Effective mass along ∇z from the ground state's density, in a base-centred orthorhombic lattice with space group Cmcm

In the infinite continuum, H = −∇² + (∇²√ρ)/√ρ has ground state √ρ, where

ρ = 1 + 0.6 C₁ − 0.6 C₂
C₁ = cos x cos y
C₂ = cos x sin y sin z

The coordinates are the phases of the reciprocal basis vectors, in which ∇² = ∂x² + 1.5∂y² + 2∂z². For small k along ∇z the lowest band is φ|k|². Bound φ = m/m*, which is also a mean-field condensate's superfluid fraction at this density.

Bounds are rounded outwards (lower ones down, upper ones up). Percentages come from the printed numbers.

For periodic u, the state √ρ exp(iκ(z + u)) has energy κ²J, where J = ⟨ρ|∇(z + u)|²⟩ is a mean over the cell. The best u is exact to order κ², so φ = min J/2. Subdividing the cell proves 0.15 ≤ ρ ≤ 1.85, so φ ≥ 0.15. By Cauchy–Schwarz, any conserved current also gives a lower bound. A uniform one gives φ ≥ 1/⟨1/ρ⟩ ≥ 0.82, and straight streamlines (Leggett) the mean of each line's harmonic mean, φ ≥ 0.94. At fixed z, ρ averages to 1, so no u(z) improves on φ ≤ 1.

Any u has a residual r = ∇·ρ∇(z + u), and correcting it would lower J by exactly ⟨r (−∇·ρ∇)⁻¹ r⟩. Replacing ρ there by its extremes puts the minimum between J − R/0.15 and J − R/1.85, where R = ⟨r (−∇²)⁻¹ r⟩. These seven waves are needed, with −∇²f = tf:

wave | t | mean square
f₁ = cos x sin y cos z | 4.5 | 1/8
f₂ = sin 2y cos z | 8 | 1/4
f₃ = sin 2z | 8 | 1/2
f₄ = cos 2x sin 2y cos z | 12 | 1/8
f₅ = cos 2x sin 2z | 12 | 1/4
f₆ = cos 2y sin 2z | 14 | 1/4
f₇ = cos 2x cos 2y sin 2z | 18 | 1/8

∇z·∇C₁ = 0 and ∇z·∇C₂ = 2 f₁. So u = 0 has r = −1.2 f₁ and R = 1.2²×(1/8)/4.5 ≈ 0.04000, giving 0.866 ≤ φ ≤ 0.990, which gains nothing from below. Next vary u in f₁.

−∇·(C₁∇f₁) = (5/4) f₂ + (7/4) f₄
−∇·(C₂∇f₁) = (1/2) f₃ + (3/4) f₅ − (7/8) f₆ − (9/8) f₇

With coefficient c₁, J = 2 + 0.3 c₁ + 0.5625 c₁². Near its minimum, u = −0.27 f₁ has J ≈ 1.9600 and
r = 0.015 f₁ + 0.2025 f₂ − 0.081 f₃ + 0.2835 f₄ − 0.1215 f₅ + 0.14175 f₆ + 0.18225 f₇.
Then R ≈ 0.00343 (its largest parts being 37% from f₂, 24% from f₄ and 12% from f₃), so 0.968 ≤ φ ≤ 0.980. The best u has the symmetry of ∇z·∇ρ, and all such waves up to a cutoff give:

symmetrized waves in u | J/2 ≤ | φ ≥ | φ ≤ | width/(1 − φ) | time
1 with t ≤ 4.5 | 0.981 | 0.968 | 0.980 | 54% | 0.9 ms
3 with t ≤ 8 | 0.9792 | 0.9725 | 0.9787 | 28% | 0.7 ms
7 with t ≤ 12.5 | 0.9784 | 0.9756 | 0.9782 | 12% | 0.6 ms
16 with t ≤ 24 | 0.97792 | 0.97752 | 0.97789 | 1.7% | 0.8 ms
36 with t ≤ 40.5 | 0.977844 | 0.977776 | 0.977839 | 0.28% | 1 ms
83 with t ≤ 70.5 | 0.9778284 | 0.9778222 | 0.9778279 | 0.026% | 2 ms
183 with t ≤ 118 | 0.97782691 | 0.97782662 | 0.97782689 | 0.0012% | 5 ms

So 1.02267590 ≤ m*/m ≤ 1.02267619. Second order in ρ − 1 gives 1 − 0.04000/2, which is provably too high, by about 9.8% of 1 − φ. Along ∇x, φ lies in [0.9506, 0.9507], so that direction is heavier. Along ∇y, φ lies in [0.9234, 0.9235], so that direction is heavier.

Changing the modulation gives:

ρ | second order | certified φ
1 + 0.3 C₁ − 0.3 C₂ | 0.9950 | [0.9948, 0.9949]
1 − 0.6 C₂ | 0.9800 | [0.9792, 0.9793]
1 + 0.6 C₁ | 1 | 1